Raising a lower bound with T1 and T2 operators, a few at a time: 8 electrons in 6 orbitals of cyanamide with its N1–C bond stretched to 1.55 Å

Cyanamide (CH₂N₂, SMILES NC#N, with its heavy atoms numbered from the left), with its N1–C bond stretched from 1.32 to 1.55 Å. Bond lengths in Å: C–N3 1.15. We keep 8 electrons in 6 localized RHF/6-31G orbitals, and freeze the other 14. Filled in the mean field: 1 = σ(N1–C), 2 = sp(N3), 3 = π(C–N3), 4 = sp(N1). Empty: 5 = π*(C–N3), 6 = σ*(N1–C).

Let a_p and b_p remove an up and a down electron from orbital p, and E_pq = a_p†a_q + b_p†b_q. Then H = Σ h_pq E_pq + ½ Σ (pq|rs) (E_pq E_rs − δ_qr E_ps) is defined by these rounded integrals, with h_pq = h_qp and (pq|rs) = (qp|rs) = (rs|pq). Any others are set to zero. That can drop small repulsion integrals, apart from their mean field, which we add to h. With that and the rounding, this H is only a model of the active space. Energies are in millihartree.
h11 = −3623, h22 = −3149, h33 = −3129, h44 = −2950, h55 = −2833, h66 = −2912, h12 = 13, h13 = −18, h14 = −101, h16 = −9, h24 = −3, h26 = −3, h34 = −44, h35 = 31, h45 = −22, h46 = −82, h56 = −3
(11|11) = 673, (11|22) = 234, (11|33) = 350, (11|44) = 496, (11|55) = 410, (11|66) = 656, (22|22) = 764, (22|33) = 496, (22|44) = 177, (22|55) = 483, (22|66) = 240, (33|33) = 531, (33|44) = 236, (33|55) = 522, (33|66) = 354, (44|44) = 672, (44|55) = 283, (44|66) = 533, (55|55) = 543, (55|66) = 417, (66|66) = 686
(13|13) = 16, (14|14) = 35, (15|15) = 28, (16|16) = 177, (23|23) = 47, (25|25) = 54, (35|35) = 155, (36|36) = 14, (45|45) = 26, (46|46) = 30, (56|56) = 29
(11|12) = 9, (11|14) = 12, (11|16) = 10, (11|26) = 21, (11|34) = 24, (11|35) = 109, (11|45) = −17, (11|46) = 21, (22|12) = −6, (22|16) = −45, (22|26) = −42, (22|34) = −29, (22|35) = −171, (22|45) = 48, (22|46) = 6, (33|12) = −8, (33|16) = −85, (33|26) = −15, (33|34) = −9, (33|35) = −43, (33|45) = 45, (33|46) = 11, (44|12) = 13, (44|13) = 8, (44|14) = 29, (44|16) = 135, (44|26) = 21, (44|34) = 10, (44|35) = 54, (44|45) = −85, (44|46) = 14, (44|56) = −8, (55|12) = −7, (55|16) = −92, (55|26) = −11, (55|35) = −9, (55|45) = 40, (55|46) = 12, (66|12) = 9, (66|14) = 10, (66|16) = 36, (66|26) = 22, (66|34) = 21, (66|35) = 108, (66|45) = −31, (66|46) = 17
(12|16) = 11, (13|14) = 12, (13|15) = 20, (13|36) = −14, (13|56) = −20, (14|15) = 10, (14|16) = 8, (14|36) = −8, (14|46) = 25, (14|56) = −17, (15|25) = −11, (15|36) = −18, (15|46) = −6, (15|56) = −26, (16|26) = 9, (16|34) = −6, (16|35) = −36, (16|45) = −47, (23|24) = −7, (23|25) = −47, (24|25) = 8, (25|36) = 6, (25|56) = 6, (26|35) = 18, (26|45) = −6, (34|35) = 25, (35|45) = −9, (36|56) = 19

E₀ is the lowest energy of this finite-basis H for 8 electrons with total spin 0. ⟨H⟩ is linear in the moments γ_pq = ⟨E_pq⟩ and Γ(pq|rs) = ⟨E_pq E_rs⟩ − δ_qr γ_ps, the spin-free one- and two-electron reduced density matrices (RDMs). As H is real, we can take the state to be real, with γ_pq = γ_qp and Γ(pq|rs) = Γ(rs|pq) = Γ(qp|sr). Minimizing ⟨H⟩ over all values of the moments that meet a chosen set of necessary conditions is a semidefinite program, and gives a lower bound (the variational 2-RDM method, or bootstrap).

Our operators are the excitations E_pq, the triplet excitations M_pq = √6 b_p†a_q, the singlet pairs S_pq = b_q a_p + b_p a_q, the triplet pairs T_pq = √6 a_q a_p, the hole pairs S† and T†, and c_p = √2 a_p and c†. The square roots only clear fractions. Averaging a state over all directions of its spin leaves γ and Γ unchanged, so we always do so, for trial states too. Then γ and Γ determine the averages of our operators' products, through ⟨a_p†a_q⟩ = γ_pq/2, ⟨a_p†b_r†b_s a_q⟩ = [2Γ(pq|rs) + Γ(ps|rq)]/6 and ⟨a_p†a_r†a_s a_q⟩ = [Γ(pq|rs) − Γ(ps|rq)]/6, and the same with a and b exchanged.

The N-representability conditions that we impose are:
- Sum rules, two for the number of electrons and one for the total spin: Σ γ_pp = 8, Σ_r Γ(pq|rr) = 7γ_pq and Σ_r Γ(pr|rq) = −2γ_pq.
- The square O†O has ⟨O†O⟩ ≥ 0 for every real combination O of the operators in a chosen basis, so that their moment matrix ⟨A†B⟩ is positive semidefinite. It has a block for each type of operator, and the constant 1 counts as type E. Complete blocks give the P (S, T), Q (S†, T†) and G (E, M) conditions.

For a cubic operator O, the three-body terms cancel in the anticommutator {O†, O} = O†O + OO†, which we take as its square. So ⟨{O†, O}⟩ ≥ 0 is one more condition on the same moments (Erdahl). Cubic operators in the basis get blocks of their own, with entries ⟨{A†, B}⟩. The blocks Ec and Ma hold the products E_pq c_r (spin 1/2) and M_pq a_r (spin 3/2), and if complete they give the T2 condition. Sc and Ta hold S_pq c_r (spin 1/2) and T_pq a_r (spin 3/2), and give T1. Not all are independent, as S_pq c_r + S_qr c_p + S_rp c_q = 0.

This H is small enough to diagonalize, so we do that first. To make a trial state, we take the main kets of the exact lowest state, and optimize and round their amplitudes. This trial state, which we don't normalize, gives an upper bound. In its kets, pq creates the singlet pair a_p†b_q† + a_q†b_p†, and pp creates a_p†b_p†.
ψ = 1000|11 22 33 44⟩ − 167|11 22 44 55⟩ − 104|22 33 44 66⟩ − 34|11 33 44 55⟩ + 25|16 22 33 45⟩ − 24|11 22 33 66⟩ − 22|13 22 44 56⟩ − 21|11 22 34 55⟩ + 19|22 44 55 66⟩ − 17|11 22 33 55⟩ + 14|11 22 35 44⟩ + 13|11 22 33 45⟩ − 12|22 33 44 55⟩ + 9|11 26 33 44⟩ − 9|12 33 44 55⟩ − 8|11 26 35 44⟩ + 8|12 33 44 66⟩ − 6|11 22 44 66⟩ + 6|11 26 33 45⟩ − 6|14 22 33 56⟩ − 6|14 22 33 66⟩ + 4|11 22 55 66⟩ + 4|11 23 44 56⟩ + 4|16 22 33 44⟩ − 4|16 22 33 55⟩ − 4|16 22 34 55⟩ + 4|33 44 55 66⟩ − 3|11 22 44 56⟩ − 3|22 33 44 56⟩ + 3|22 33 45 66⟩ − 2|11 22 33 56⟩ + 2|11 26 44 55⟩ + 2|16 22 35 44⟩ + 2|22 33 55 66⟩ − 2|22 35 44 66⟩ − |12 35 44 66⟩ − |14 22 33 55⟩ − |16 33 44 55⟩ − |26 33 44 55⟩
Its energy is U ≈ −15358.787, and its correlation energy, counted from its first ket, is 57. The orbitals hold 1.97, 2.00, 1.94, 1.99, 0.07 and 0.03 electrons. By the gap we mean U minus the lower bound, and by a gain or loss a rise or fall of the lower bound. We also use E₀ to judge our progress and decide when to stop.

We start with every linear and quadratic operator in the basis. The bound is then −15361.567.

At each step we look for single operators or small groups that would rule out the current minimizer, and shortlist them, mainly by cheap estimates that use ψ. We try each candidate by solving again, and keep the one that raises the bound most per operator. Those that we show or work through are picked afterwards: the winner, and a sample that favours large gains and violations. Choices are made before rounding, and ties or very near ties are broken arbitrarily. Gains, losses and computed bounds follow from the rounded gaps, so a very small gain or loss shows as zero. Moments, matrix entries, weights and other diagnostics are each rounded from unrounded values, so they can disagree in the last digits, or show as zero when small. Numbers are computed in floating point unless they are called proved. Proved bounds are rounded outwards, and the windows between them come from the printed numbers, as do percentages. By the minimizer we mean the optimal moments, taken near their analytic centre if they aren't unique.

The dual solution is a certificate: it writes ⟨H⟩ as the bound plus nonnegative terms, such as weighted squares. A term's slack is its value in ψ, so the slacks add up to the gap and show where the bound, or ψ, falls short. In a tight certificate, an operator's square can therefore have a large weight only if the operator nearly annihilates ψ. A certificate's split into squares isn't unique, so squares that we quote in different places can come from different splits. If a square averages to −v at the minimizer, forcing it up to zero should raise the bound by about kv²/2, where k is its stiffness. A new operator often gains more than that, since it allows other squares too. One extra solve gives the stiffness of every square: 1/k = gᵀ(∇²Φ)⁻¹g, where g is the gradient of that average with respect to the independent moments, and Φ = −μ Σ log det is the interior-point solver's barrier, summed over the blocks and scalar inequalities, at the central path's point with μ = gap/200.

Step 1. The gap is 2.780. We try 13 candidates, and show 5.
Terms with most slack, taking at most one from each block: the square of E56 − 0.85 E23 − 0.66 E31 − 1.32 + … with weight 39 has 0.6; the square of T16† + 0.24 T26† − 0.19 T45† + 0.08 T46† + … with weight 137 has 0.39.
The off-diagonal moments that lower the minimizer's energy most, relative to ψ, are Γ(16|16) = −0.215 (−0.204 in ψ; coefficient 177 in ⟨H⟩, counting every term with this moment), Γ(15|36) = 0.073 (0.039 in ψ; coefficient −36 in ⟨H⟩), Γ(15|15) = −0.052 (−0.023 in ψ; coefficient 28 in ⟨H⟩) and Γ(35|35) = −0.327 (−0.322 in ψ; coefficient 155 in ⟨H⟩).
add | lowest eigenvector of the enlarged matrix | eigenvalue −v | eigenvector's square in ψ | k | kv²/2 | gain
E31c6, E36c1, E56c6 | 0.7 E31c6 − 0.6 E36c1 − 0.4 E56c6 | −0.0091 | 0.0047 | 4600 | 0.19 | 0.204
M11a6, M13a5, M31a5 | 0.9 M11a6 + 0.3 M13a5 + 0.2 M31a5 | −0.0089 | 0.0046 | 13000 | 0.51 | 0.467
M11a6, M31a5 | M11a6 + 0.2 M31a5 | −0.0072 | 0.0037 | 11000 | 0.29 | 0.301
M13a6, M31a6, M33a5 | 0.7 M31a6 + 0.6 M33a5 + 0.2 M13a6 | −0.0079 | 0.0042 | 11000 | 0.34 | 0.359
M31a6 | M31a6 | −0.0012 | 0.0028 | 4200 | 0.003 | 0.003
We keep M11a6, M13a5 and M31a5.

Step 2. The gap is 2.313. We try 30 candidates, and show 6.
Slack in each block or other part of the certificate, leaving out any that rounds to zero: E 0.94, M 0.22, S 0.09, S† 0.26, T† 0.46, Ma 0.34.
The minimizer has γ66 = 0.033 (0.029 in ψ). For A = S11c6 and B = S44c6,
⟨{A†, A}⟩ = 8 − 8γ11 − 4γ66 + 4Γ(11|11) + 4Γ(11|66) = 0.0025
⟨{A†, B}⟩ = 4Γ(14|14) = 0.028, ⟨{B†, B}⟩ = 8 − 8γ44 − 4γ66 + 4Γ(44|44) + 4Γ(44|66) = 0.107
So O = A − 0.3B has ⟨{O†, O}⟩ = −0.0047, against 0.0052 in ψ.
Adding S11c6 and S44c6 would give the enlarged matrix the lowest eigenvalue −0.0045, whose eigenvector's square has stiffness 6100, which suggests a gain of 0.062. They gain 0.078, though neither helps alone.
Other candidates:
add | eigenvector | −v | in ψ | k | kv²/2 | gain
E31c1, E51c6, E56c1 | 0.7 E51c6 − 0.5 E56c1 + 0.4 E31c1 | −0.0061 | 0.0079 | 4500 | 0.084 | 0.066
M34a6 | 0.9 M11a6 + 0.3 M13a5 + 0.2 M34a6 + 0.2 M31a5 | −0.00084 | 0.0033 | 88000 | 0.031 | 0.053
M44a6 | 0.9 M11a6 + 0.3 M13a5 + 0.2 M31a5 + 0.2 M44a6 | −0.00092 | 0.0033 | 91000 | 0.039 | 0.070
M51a4 | 0.9 M11a6 + 0.3 M13a5 + 0.2 M31a5 + 0.015 M51a4 | −0.0013 | 0.0034 | 130000 | 0.11 | 0.102
M63a4 | 0.9 M13a5 + 0.4 M11a6 + 0.1 M31a5 + 0.03 M63a4 | −0.0038 | 0.0016 | 9000 | 0.065 | 0.146
We keep M63a4, which takes two electrons from π(C–N3) and sp(N1) and puts one into σ*(N1–C). To see why M13a5 and M63a4 go together, note that M13a5|16 22 33 45⟩ = −M63a4|11 22 33 44⟩ and M13a5|14 22 33 56⟩ = M63a4|11 22 33 44⟩. In ψ, |16 22 33 45⟩, |14 22 33 56⟩ and |11 22 33 44⟩ have amplitudes 25, −6 and 1000, so they cancel in M13a5 + 0.031 M63a4. Its square averages to 0.0021 in ψ, against 0.0076 for M13a5 alone. The new certificate has M63a4 in the square of M11a6 + 0.61 M13a5 + 0.24 M31a5 + 0.021 M63a4, with weight 72, and its cross terms with M63a4 supply −1.9 of the coefficient −12 of Γ(15|46) in ⟨H⟩.

Step 3. The gap is 2.167. We try 30 candidates, and show 9.
(a) The minimizer has Γ(13|56) = 0.030 (0.022 in ψ; coefficient −40 in ⟨H⟩) and Γ(55|66) = 0.018 (0.007 in ψ). For A = M11a6, B = M55a6 and C = M31a5,
⟨{A†, A}⟩ = 3γ11 − 3Γ(11|11) − Γ(11|66) − 2Γ(16|61) = 0.0111
⟨{A†, B}⟩ = −Γ(11|55) − 2Γ(15|51) = 0.0044, ⟨{B†, B}⟩ = 3γ55 − 3Γ(55|55) − Γ(55|66) − 2Γ(56|65) = 0.010
⟨{A†, C}⟩ = −2Γ(13|56) − Γ(16|53) = −0.0494, ⟨{B†, C}⟩ = Γ(13|56) + 2Γ(16|53) = 0.008, ⟨{C†, C}⟩ = 3γ33 − 2Γ(11|33) + Γ(11|55) − Γ(13|31) − Γ(15|51) − 2Γ(33|55) − Γ(35|53) = 0.227
So O = A − 0.5B + 0.2C has ⟨{O†, O}⟩ = −0.0031, against 0.0032 in ψ.
Adding M55a6 would give eigenvalue −0.0029 and stiffness 9100, so we expect 0.038. It gains 0.107.
(b) The minimizer has Γ(13|56) = 0.030 (0.022 in ψ; coefficient −40 in ⟨H⟩). For A = M11a6, B = M31a5 and C = M51a4,
⟨{A†, A}⟩ = 3γ11 − 3Γ(11|11) − Γ(11|66) − 2Γ(16|61) = 0.0111
⟨{A†, B}⟩ = −2Γ(13|56) − Γ(16|53) = −0.0494, ⟨{B†, B}⟩ = 3γ33 − 2Γ(11|33) + Γ(11|55) − Γ(13|31) − Γ(15|51) − 2Γ(33|55) − Γ(35|53) = 0.227
⟨{A†, C}⟩ = −2Γ(15|46) − Γ(16|45) = −0.059, ⟨{B†, C}⟩ = −3Γ(35|45) = −0.13, ⟨{C†, C}⟩ = 3γ55 + Γ(11|44) − 2Γ(11|55) − Γ(14|41) − Γ(15|51) − 2Γ(44|55) − Γ(45|54) = 5.72
So O = A + 0.22B + 0.02C has ⟨{O†, O}⟩ = −0.00087, against 0.0034 in ψ.
Adding M51a4 would give eigenvalue −0.0011 and stiffness 120000, so we expect 0.073. It gains 0.092.
Gains from other candidates: E31c1 and E51c6 → 0.033; E31c1, E51c6 and E56c1 → 0.084; M14a5 → 0.039; M21a6 → 0.051; M41a5 → 0.016; M52a3 → 0.034; S11c6 and S44c6 → 0.057.
We keep M55a6, which takes two electrons from π*(C–N3) and σ*(N1–C) and puts one into π*(C–N3). The new certificate has M55a6 in the square of M11a6 + 0.73 M13a5 + 0.25 M31a5 − 0.2 M55a6 + …, with weight 67, and its cross terms with M55a6 supply −6.6 of the coefficient −40 of Γ(13|56) in ⟨H⟩.

Step 4. The gap is 2.060. We try 50 candidates, and show 7.
Terms with most slack: the square of E16 + 0.94 E66 + 0.94 E11 − 3.12 + … with weight 164 has 0.37; the square of M11a6 + 0.73 M13a5 + 0.25 M31a5 − 0.2 M55a6 + … with weight 67 has 0.22.
Off the diagonal, the energy is lowered most by Γ(15|36) = 0.067 (0.039 in ψ; coefficient −36 in ⟨H⟩), Γ(16|16) = −0.210 (−0.204 in ψ; coefficient 177 in ⟨H⟩) and Γ(44|45) = 0.030 (0.026 in ψ; coefficient −170 in ⟨H⟩).
Gains from some candidates: E31c1, E51c6 and E56c1 → 0.047; E31c6, E36c1 and E56c6 → 0.030; M21a2, M53a6 and M61a6 → 0.154; M21a6 → 0.024; M21a6, M33a6 and M63a5 → 0.083; M32a5 → 0.040; M41a6, M51a6 and M65a6 → 0.044.
A larger group can help where its members can't. So when progress is slow, we may also add many of a block's operators at once, and repeatedly drop those that the certificate needs least. Of the groups along the way that are small enough for one step (never over 14) and keep over 15% of the gain that the pruning starts with, we take the one that gains most per operator. Blocks that are hardly violated or lack fewer than four operators are left out. A dash means that the operators added gain too little to be worth pruning, or that pruning left no such group. In blocks Ec, Ma and Sc the pruning starts from only 64 of the missing operators.
block | lowest eigenvalue if complete | missing operators | gain from all | group left by pruning | its gain | per operator
Ec | −0.017 | 216 | 1.963 | E31c5, E33c6, E36c3, E44c6, E46c4, E53c1, E55c6, E56c5 | 0.105 | 0.013
Ma | −0.014 | 85 | 1.620 | M12a6, M23a5, M52a3, M61a2 | 0.427 | 0.107
Sc | −0.015 | 90 | 0.957 | S11c5, S11c6, S13c2, S13c6, S14c2, S22c3, S44c1, S44c6, S45c3, S46c1, S55c3, S56c2, S66c1, S66c5 | 0.189 | 0.014
We keep M12a6, M23a5, M52a3 and M61a2.

Step 5. The gap is 1.633. We try 32 candidates, and show 8.
Slack by part: E 0.58, M 0.14, S 0.13, S† 0.24, T† 0.35, Ma 0.19.
The minimizer has Γ(13|56) = 0.027 (0.022 in ψ; coefficient −40 in ⟨H⟩). For A = M11a6, B = M22a6, C = M55a6 and D = M31a5,
⟨{A†, A}⟩ = 3γ11 − 3Γ(11|11) − Γ(11|66) − 2Γ(16|61) = 0.0105
⟨{A†, B}⟩ = −Γ(11|22) − 2Γ(12|21) = −0.0030, ⟨{B†, B}⟩ = 3γ22 − 3Γ(22|22) − Γ(22|66) − 2Γ(26|62) = 0.0031
⟨{A†, C}⟩ = −Γ(11|55) − 2Γ(15|51) = 0.0031, ⟨{B†, C}⟩ = −Γ(22|55) − 2Γ(25|52) = 0.0002, ⟨{C†, C}⟩ = 3γ55 − 3Γ(55|55) − Γ(55|66) − 2Γ(56|65) = 0.0108
⟨{A†, D}⟩ = −2Γ(13|56) − Γ(16|53) = −0.0435, ⟨{B†, D}⟩ = 0, ⟨{C†, D}⟩ = Γ(13|56) + 2Γ(16|53) = 0.0051, ⟨{D†, D}⟩ = 3γ33 − 2Γ(11|33) + Γ(11|55) − Γ(13|31) − Γ(15|51) − 2Γ(33|55) − Γ(35|53) = 0.228
So O = A + 0.7B − 0.4C + 0.2D has ⟨{O†, O}⟩ = −0.0021, against 0.0019 in ψ.
Adding M22a6 would give eigenvalue −0.0014 and stiffness 15000, so we expect 0.015. It gains 0.025.
Other candidates:
add | eigenvector | −v | in ψ | k | kv²/2 | gain
M14a5 | 0.7 M13a5 − 0.4 M14a5 − 0.4 M23a5 + 0.3 M55a6 + … | −0.0016 | 0.0015 | 13000 | 0.017 | 0.050
M21a6, M33a6, M63a5 | 0.6 M21a6 − 0.5 M33a6 + 0.4 M63a5 + 0.3 M13a5 + … | −0.0052 | 0.0049 | 4700 | 0.064 | 0.170
M32a5 | 0.6 M23a5 + 0.5 M12a6 − 0.4 M13a5 − 0.3 M32a5 + … | −0.00052 | 0.0013 | 67000 | 0.009 | 0.027
M43a6 | 0.8 M11a6 + 0.4 M13a5 − 0.4 M23a5 + 0.05 M43a6 + … | −0.00046 | 0.0011 | 360000 | 0.038 | 0.057
M51a4 | 0.6 M11a6 + 0.5 M13a5 − 0.5 M23a5 + 0.012 M51a4 + … | −0.00052 | 0.0011 | 220000 | 0.030 | 0.052
M53a6 | 0.9 M13a5 + 0.4 M11a6 − 0.2 M23a5 + 0.03 M53a6 + … | −0.00024 | 0.00095 | 190000 | 0.005 | 0.023
M63a5 | 0.5 M13a5 + 0.5 M55a6 − 0.5 M11a6 + 0.3 M63a5 + … | −0.0019 | 0.0039 | 5500 | 0.010 | 0.011
We keep M43a6, which takes two electrons from π(C–N3) and σ*(N1–C) and puts one into sp(N1).

Step 6. The gap is 1.576. We try 31 candidates, and show 9.
The minimizer has Γ(22|66) = 0.061 (0.057 in ψ). For A = M21a6, B = M33a6 and C = M31a5,
⟨{A†, A}⟩ = 3γ22 − 2Γ(11|22) + Γ(11|66) − Γ(12|21) − Γ(16|61) − 2Γ(22|66) − Γ(26|62) = −0.0003
⟨{A†, B}⟩ = −Γ(12|33) − 2Γ(13|32) = 0.0029, ⟨{B†, B}⟩ = 3γ33 − 3Γ(33|33) − Γ(33|66) − 2Γ(36|63) = 0.012
⟨{A†, C}⟩ = −2Γ(23|56) − Γ(26|53) = 0.0009, ⟨{B†, C}⟩ = Γ(13|56) − Γ(16|53) = 0.038, ⟨{C†, C}⟩ = 3γ33 − 2Γ(11|33) + Γ(11|55) − Γ(13|31) − Γ(15|51) − 2Γ(33|55) − Γ(35|53) = 0.23
So O = A − 0.4B + 0.1C has ⟨{O†, O}⟩ = −0.0013, against 0.0045 in ψ.
Adding M21a6 and M33a6 would give eigenvalue −0.0039 and stiffness 8400, so we expect 0.064. They gain 0.127, and separately they gain 0.046 and 0.028.
Other candidates:
add | eigenvector | −v | in ψ | k | kv²/2 | gain
M14a5 | 0.7 M13a5 − 0.4 M14a5 − 0.4 M23a5 + 0.3 M55a6 + … | −0.0012 | 0.0013 | 13000 | 0.009 | 0.032
M21a6, M33a6, M63a5 | 0.7 M33a6 − 0.4 M21a6 − 0.4 M63a5 + 0.3 M23a5 + … | −0.0063 | 0.0039 | 3900 | 0.077 | 0.200
M33a6 | 0.6 M33a6 − 0.6 M11a6 + 0.3 M23a5 − 0.2 M31a5 + … | −0.0021 | 0.0024 | 5400 | 0.012 | 0.028
M34a6 | 0.9 M11a6 + 0.3 M34a6 − 0.2 M23a5 − 0.2 M55a6 + … | −0.0011 | 0.0015 | 25000 | 0.015 | 0.059
M51a4 | 0.7 M11a6 − 0.5 M23a5 + 0.5 M13a5 + 0.011 M51a4 + … | −0.00049 | 0.00087 | 250000 | 0.030 | 0.050
M51a6 | 0.8 M11a6 − 0.4 M51a6 − 0.4 M55a6 + 0.2 M31a5 + … | −0.00063 | 0.0024 | 6400 | 0.001 | 0.007
M61a4 | 0.9 M11a6 − 0.3 M55a6 + 0.2 M31a5 + 0.006 M61a4 + … | −0.00022 | 0.0010 | 64000 | 0.002 | 0.016
S11c6, S44c6 | S11c6 − 0.2 S44c6 | −0.0031 | 0.0043 | 4500 | 0.022 | 0.020
We keep M21a6, M33a6 and M63a5. Since M63a5 takes an electron from the nearly empty π*(C–N3), and its adjoint takes an electron from the nearly empty σ*(N1–C), both nearly annihilate ψ, and its square averages to only 0.018 there. The new certificate has M63a5 in the square of M21a6 + 0.54 M13a5 − 0.53 M33a6 + 0.21 M63a5 + …, with weight 45.

Step 7. The gap is 1.376. We try 30 candidates, and show 9.
Terms with most slack: the square of E16 + 0.52 E66 + 0.5 E11 − 1.64 + … with weight 292 has 0.26; the square of M21a6 − 0.6 M23a5 − 0.55 M33a6 + 0.24 M13a5 + … with weight 55 has 0.12.
The minimizer has Γ(13|41) = −0.0024 (−0.0040 in ψ; coefficient 24 in ⟨H⟩) and Γ(13|56) = 0.026 (0.022 in ψ; coefficient −40 in ⟨H⟩). For A = M11a6, B = M34a6, C = M31a5 and D = M43a6,
⟨{A†, A}⟩ = 3γ11 − 3Γ(11|11) − Γ(11|66) − 2Γ(16|61) = 0.00901
⟨{A†, B}⟩ = −Γ(11|34) − 2Γ(13|41) = −0.00793, ⟨{B†, B}⟩ = 3γ33 − 2Γ(33|44) − 2Γ(33|66) − Γ(34|43) − Γ(36|63) + Γ(44|66) − Γ(46|64) = 0.0177
⟨{A†, C}⟩ = −2Γ(13|56) − Γ(16|53) = −0.0405, ⟨{B†, C}⟩ = Γ(14|56) − Γ(16|54) = 0.0208, ⟨{C†, C}⟩ = 3γ33 − 2Γ(11|33) + Γ(11|55) − Γ(13|31) − Γ(15|51) − 2Γ(33|55) − Γ(35|53) = 0.233
⟨{A†, D}⟩ = −Γ(11|34) − 2Γ(13|41) = −0.0079, ⟨{B†, D}⟩ = −3Γ(34|34) = −0.0212, ⟨{C†, D}⟩ = 0, ⟨{D†, D}⟩ = 3γ44 − 2Γ(33|44) + Γ(33|66) − Γ(34|43) − Γ(36|63) − 2Γ(44|66) − Γ(46|64) = 0.178
So O = A + 0.4B + 0.14C + 0.1D has ⟨{O†, O}⟩ = −0.00044, against 0.0023 in ψ.
Adding M34a6 would give eigenvalue −0.0020 and stiffness 12000, so we expect 0.024. It gains 0.071.
Gains from other candidates: M12a5 → 0.009; M14a5 → 0.034; M21a2 → 0.010; M32a5 → 0.037; M35a6 → 0.037; M52a4 → 0.015; M61a6 → 0.016; M64a5 → 0.010.
We keep M34a6, which takes two electrons from sp(N1) and σ*(N1–C) and puts one into π(C–N3). Since M34a6 takes an electron from the nearly empty σ*(N1–C), and its adjoint puts an electron into the nearly full sp(N1), both nearly annihilate ψ, and its square averages to only 0.015 there. The new certificate has M34a6 in the square of M23a5 − 0.71 M11a6 − 0.6 M21a6 − 0.18 M34a6 + …, with weight 69.

Step 8. The gap is 1.305. We try 29 candidates, and show 10.
add | eigenvector | −v | in ψ | k | kv²/2 | gain
M15a6 | 0.7 M11a6 + 0.7 M13a5 − 0.2 M55a6 − 0.007 M15a6 + … | −0.00028 | 0.00084 | 100000 | 0.004 | 0.011
M21a5 | 0.6 M21a6 − 0.6 M11a6 − 0.4 M33a6 + 0.05 M21a5 + … | −0.00021 | 0.0015 | 190000 | 0.004 | 0.010
M22a6 | 0.7 M22a6 − 0.6 M11a6 + 0.4 M23a5 − 0.1 M13a5 + … | −0.00061 | 0.00033 | 13000 | 0.002 | 0.008
M31a3 | 0.6 M11a6 − 0.5 M31a3 − 0.4 M33a6 + 0.3 M13a5 + … | −0.0014 | 0.0017 | 5100 | 0.005 | 0.019
M32a5 | 0.6 M21a6 + 0.4 M12a6 − 0.4 M32a5 − 0.4 M33a6 + … | −0.00062 | 0.0015 | 91000 | 0.017 | 0.030
M35a6 | 0.6 M21a6 − 0.6 M33a6 − 0.5 M11a6 − 0.011 M35a6 + … | −0.00053 | 0.0011 | 120000 | 0.017 | 0.032
M51a5 | 0.7 M11a6 − 0.5 M21a6 + 0.3 M13a5 + 0.2 M51a5 + … | −0.0011 | 0.0013 | 27000 | 0.016 | 0.047
M51a5, M51a6, M65a6 | 0.6 M51a6 − 0.6 M11a6 + 0.3 M65a6 + 0.3 M55a6 + … | −0.0037 | 0.0041 | 3100 | 0.021 | 0.060
M53a6 | 0.5 M11a6 + 0.5 M13a5 − 0.4 M21a6 + 0.04 M53a6 + … | −0.00029 | 0.00079 | 150000 | 0.006 | 0.018
M61a6 | 0.6 M21a6 − 0.6 M33a6 + 0.4 M61a6 + 0.2 M55a6 + … | −0.0010 | 0.0015 | 11000 | 0.006 | 0.019
We keep M51a5, which takes two electrons from σ(N1–C) and π*(C–N3) and puts one into π*(C–N3).

Step 9. The gap is 1.258. We try 37 candidates, and show 9.
add | eigenvector | −v | in ψ | k | kv²/2 | gain
M13a4, M14a5, M41a5 | 0.7 M14a5 − 0.6 M13a5 − 0.2 M33a6 + 0.2 M41a5 + … | −0.0024 | 0.0019 | 6200 | 0.018 | 0.044
M21a5 | 0.7 M11a6 − 0.6 M21a6 + 0.4 M33a6 − 0.06 M21a5 + … | −0.00024 | 0.0013 | 160000 | 0.005 | 0.010
M22a6 | 0.7 M22a6 − 0.5 M11a6 + 0.4 M23a5 − 0.1 M13a5 + … | −0.00048 | 0.00029 | 12000 | 0.001 | 0.004
M24a6 | 0.7 M21a6 − 0.5 M11a6 − 0.4 M33a6 + 0.1 M24a6 + … | −0.00029 | 0.0012 | 130000 | 0.005 | 0.012
M32a5 | 0.6 M21a6 + 0.4 M12a6 − 0.4 M33a6 − 0.4 M32a5 + … | −0.00064 | 0.0014 | 81000 | 0.017 | 0.028
M41a6, M51a6, M65a6 | 0.7 M51a6 + 0.5 M65a6 + 0.4 M41a6 − 0.3 M11a6 + … | −0.0035 | 0.0047 | 3500 | 0.021 | 0.034
M51a6, M65a6 | 0.7 M51a6 − 0.5 M11a6 + 0.4 M65a6 + 0.2 M55a6 + … | −0.0022 | 0.0043 | 3300 | 0.008 | 0.013
M61a4 | 0.9 M11a6 + 0.3 M13a5 − 0.3 M23a5 + 0.007 M61a4 + … | −0.00024 | 0.00048 | 310000 | 0.009 | 0.022
M61a6 | 0.7 M11a6 + 0.5 M13a5 + 0.2 M61a6 + 0.2 M21a6 + … | −0.00025 | 0.00078 | 68000 | 0.002 | 0.010
We keep M32a5, which takes two electrons from sp(N3) and π*(C–N3) and puts one into π(C–N3). Note that M32a5|11 22 44 55⟩ = −M52a3|11 22 33 44⟩. These kets have amplitudes −167 and 1000 in ψ, so they cancel in M32a5 − 0.17 M52a3. Its square averages to 0.0071 in ψ, against 0.17 for M32a5 alone. The new certificate has M32a5 in the square of M21a6 − 0.83 M11a6 − 0.7 M33a6 + 0.48 M23a5 − 0.42 M32a5 + …, with weight 26, and its cross terms with M32a5 supply 32 of the coefficient 47 of Γ(23|23) in ⟨H⟩.

Step 10. The gap is 1.230. We try 41 candidates, and show 6.
add | eigenvector | −v | in ψ | k | kv²/2 | gain
M12a5 | 0.6 M13a5 + 0.6 M12a6 + 0.5 M23a5 − 0.2 M12a5 + … | −0.00047 | 0.00081 | 71000 | 0.008 | 0.016
M23a6 | 0.8 M23a5 + 0.4 M12a6 − 0.3 M21a6 + 0.03 M23a6 + … | −0.00012 | 0.00041 | 470000 | 0.003 | 0.009
M24a6 | 0.7 M21a6 − 0.5 M11a6 − 0.4 M33a6 + 0.1 M24a6 + … | −0.00029 | 0.0010 | 130000 | 0.005 | 0.011
M41a6, M51a6, M65a6 | 0.7 M51a6 + 0.5 M65a6 + 0.4 M41a6 − 0.3 M11a6 + … | −0.0036 | 0.0046 | 3600 | 0.023 | 0.037
M51a6, M65a6 | 0.7 M51a6 − 0.6 M11a6 + 0.4 M65a6 + 0.2 M55a6 + … | −0.0024 | 0.0042 | 3300 | 0.010 | 0.015
M61a4 | 0.9 M11a6 − 0.2 M23a5 + 0.2 M13a5 + 0.007 M61a4 + … | −0.00026 | 0.00046 | 200000 | 0.007 | 0.022
We keep M61a4, which takes two electrons from σ(N1–C) and sp(N1) and puts one into σ*(N1–C).

Step 11. The gap is 1.208. We try 44 candidates, and show 7.
Slack by part: E 0.51, M 0.08, S 0.10, S† 0.17, T† 0.16, Ma 0.19.
Gains from some candidates: M11a4, M51a6 and M65a6 → 0.036; M12a5 → 0.015; M13a4 → 0.017; M21a5 → 0.011; M42a5 → 0.010; M51a6 and M65a6 → 0.013; M54a5 → 0.006.
We again add many operators at once and prune them. In blocks Ec, Ma and Sc the pruning starts from only 64 of the missing operators.
block | lowest eigenvalue if complete | missing operators | gain from all | group left by pruning | its gain | per operator
Ec | −0.0082 | 216 | 1.111 | – | – | –
Ma | −0.010 | 73 | 0.768 | M13a6, M15a6, M23a6, M31a6, M33a5, M34a5, M41a6, M42a6, M43a5, M51a6, M53a4, M65a6 | 0.262 | 0.022
Sc | −0.0087 | 90 | 0.371 | S11c3, S13c6, S22c3, S33c4, S36c1, S44c3, S45c3, S55c3 | 0.049 | 0.0061
We keep M13a6, M15a6, M23a6, M31a6, M33a5, M34a5, M41a6, M42a6, M43a5, M51a6, M53a4 and M65a6.

Step 12. The gap is 0.946. We try 37 candidates, and show 6.
Terms with most slack: the square of E16 + 0.31 E44 + 0.3 E66 − 1.08 + … with weight 397 has 0.23; the square of M21a6 − 0.64 M33a6 − 0.35 M32a5 + 0.3 M12a6 + … with weight 41 has 0.10.
Gains from some candidates: M41a5 → 0.016; M43a4 → 0.020; M44a5 → 0.019; M51a2 → 0.022; M61a3 → 0.021; M64a6 → 0.010.
We again add many operators at once and prune them. In blocks Ec and Sc the pruning starts from only 64 of the missing operators.
block | lowest eigenvalue if complete | missing operators | gain from all | group left by pruning | its gain | per operator
Ec | −0.0047 | 216 | 0.849 | – | – | –
Ma | −0.0050 | 61 | 0.506 | M11a4, M43a4, M51a2 | 0.083 | 0.028
Sc | −0.0059 | 90 | 0.176 | S11c2, S11c6, S33c2, S34c2, S34c6, S35c1, S44c1, S44c2, S55c2, S66c1, S66c2 | 0.028 | 0.0025
We keep M11a4, M43a4 and M51a2.

In tables, O combines the new operators, and perhaps some already in the basis, so that its square has a negative average at the minimizer.

Steps 13 to 18, showing only what we keep:
step | gap | add | O | ⟨{O†, O}⟩ | in ψ | gain
13 | 0.863 | M33a4 | (no short one found with round coefficients and a sizeable violation) | – | – | 0.020
14 | 0.843 | M21a4 | (no short one found with round coefficients and a sizeable violation) | – | – | 0.020
15 | 0.823 | M25a6 | M51a6 + 0.5 M11a4 + 0.4 M21a4 − 0.4 M31a6 + 0.2 M33a4 + 0.02 M25a6 | −0.00019 | 0.0027 | 0.030
16 | 0.793 | M14a6, M21a5 | (no short one found with round coefficients and a sizeable violation) | – | – | 0.041
17 | 0.752 | M44a5 | M44a5 + 0.8 M33a5 + 0.3 M65a6 − 0.2 M43a5 + 0.1 M13a6 | −0.00062 | 0.00061 | 0.023
18 | 0.729 | M41a5 | (no short one found with round coefficients and a sizeable violation) | – | – | 0.017

At steps 5, 9 and 13 we also tried adding many operators at once and pruning them, but got no better small group. With 39 operators added, the bound is −15359.499 and the gap is 0.712. We stop here to keep the program small.

To judge what completing one block would gain, we can add up kv²/2 over the negative eigenvectors that it would have at the last minimizer:
block | lowest eigenvalue | Σ kv²/2 | gain
Ec | −0.0026 | 0.61 | 0.615
Ma | −0.0022 | 0.15 | 0.272
Sc | −0.0035 | 0.059 | 0.089
Ta | 0.0006 | 0 | 0.000
Completing every cubic block would leave a gap of 0.094.

To see which of the first 17 choices still matter, we take each out of the final basis in turn:
operators | gain when added | loss if removed now
M11a6, M13a5, M31a5 | 0.467 | 0.166
M63a4 | 0.146 | 0.018
M55a6 | 0.107 | 0.042
M12a6, M23a5, M52a3, M61a2 | 0.427 | 0.161
M43a6 | 0.057 | 0.035
M21a6, M33a6, M63a5 | 0.200 | 0.096
M34a6 | 0.071 | 0.031
M51a5 | 0.047 | 0.041
M32a5 | 0.028 | 0.027
M61a4 | 0.022 | 0.058
M13a6, M15a6, M23a6, M31a6, M33a5, M34a5, M41a6, M42a6, M43a5, M51a6, M53a4, M65a6 | 0.262 | 0.464
M11a4, M43a4, M51a2 | 0.083 | 0.123
M33a4 | 0.020 | 0.045
M21a4 | 0.020 | 0.046
M25a6 | 0.030 | 0.034
M14a6, M21a5 | 0.041 | 0.047
M44a5 | 0.023 | 0.028

The sum-of-squares certificate for the conditions that we chose, rounded to rational numbers and verified in exact arithmetic, proves E₀ ≥ −15359.499. These are some of its main squares:
weight | operator | slack
80 | M31a6 + 0.44 M44a5 + 0.31 M33a5 − 0.29 M34a5 + … | 0.04
53 | M11a6 − 0.72 M23a5 + 0.35 M13a5 + 0.22 M21a6 + … | 0.02
48 | M41a6 − 0.73 M43a5 + 0.63 M34a5 + 0.55 M33a5 + … | 0.03
25 | M21a6 − 0.71 M33a6 − 0.52 M23a5 − 0.42 M32a5 + … | 0.04
20 | M51a6 + 0.77 M11a4 + 0.72 M65a6 + 0.64 M43a5 + … | 0.05
17 | M23a5 + 0.79 M12a6 + 0.51 M13a5 − 0.37 M32a5 + … | 0.02

With the trial state, we have proved −15359.499 ≤ E₀ ≤ −15358.787, a window of 0.712, or 1.2% of ψ's correlation energy. Our earlier diagonalization gave E₀ ≈ −15358.848, so the lower bound is off by 0.651 and the upper by 0.061.